The vorticity at which a superconducting disc nucleates in a uniform field

The linearized Ginzburg–Landau operator H = (−i∇ − A)² + 4r² acts on the continuum disc r < 1, with ∂ψ/∂r = −½ψ at r = 1. The field is B = 2, so A_φ = r. Which angular factor e^(imφ) has the lowest level E, and what is E?

Bounds are rounded outwards (lower ones down, upper ones up). Gaps come from the printed numbers.

The enclosed flux is Φ = r² quanta, and sector m has the potential (m − Φ)²/r² + 4r². Since 0 ≤ Φ ≤ 1, any m < 0 or m > 1 has a higher potential everywhere than the nearer of those two, and can't be lowest. Put x = r² and write the radial function as r^|m| f(x). For f > 0 obeying the boundary conditions, a sector's lowest level lies within the range of Hf/f (Barta). When its numerator and denominator are expanded in x^j(1 − x)^(n − j), with n the larger degree, Hf/f is a weighted mean of the ratios of their coefficients. Numerical solutions suggest separating the sectors at 4.6.

m = 0: Hf = −4x f″ − 4f′ + 5x f, with f′(1) = −(1/4)f(1).
  f = 7 − 5x + 2x², f′ = −5 + 4x,
  Hf/f = (20 + 3x − 25x² + 10x³)/(7 − 5x + 2x²).
The ratios are 20/7 ≈ 2.86, 63/16 ≈ 3.94, 41/13 ≈ 3.15, 8/4 ≈ 2.00, all below 4.6.

m = 1: Hf = −4x f″ − 8f′ − (2 − 5x)f, with f′(1) = −(3/4)f(1).
  f = 9 − 8x + 4x² − x³, f′ = −8 + 8x − 3x²,
  Hf/f = (46 − 35x + 22x³ − 5x⁴)/(9 − 8x + 4x² − x³).
The ratios are 46/9 ≈ 5.11, 149/28 ≈ 5.32, 171/34 ≈ 5.03, 101/19 ≈ 5.32, 28/4 ≈ 7.00, all above 4.6.

So the ground state has m = 0. Polynomials fitted to flatten Hf/f about the numerical energies, checked exactly, for it and for m = 1, which lies about 2.51 higher:
degree | E ≥ | E ≤ | m = 1 level ≥ | ≤ | E's gap/splitting | seconds
3 | 2.98 | 3.12 | 5.45 | 5.66 | 0.056 | 0.01
4 | 3.0541 | 3.0630 | 5.558 | 5.575 | 0.0035 | 0.02
6 | 3.059017 | 3.059050 | 5.566443 | 5.566500 | 1.3e-5 | 0.02
8 | 3.059034101 | 3.059034160 | 5.566471601 | 5.566471698 | 2.4e-8 | 0.03

The candidate sectors' lowest levels are about 3.059 (m = 0) and 5.566 (m = 1).

The lowest sector as B is scaled:
factor | m | lower | upper
0.3 | 0 | 2.6831 | 2.6832
0.55 | 0 | 2.7716 | 2.7717
0.85 | 0 | 2.9453 | 2.9454
1 | 0 | 3.0590 | 3.0591
1.1 | 0 | 3.1445 | 3.1446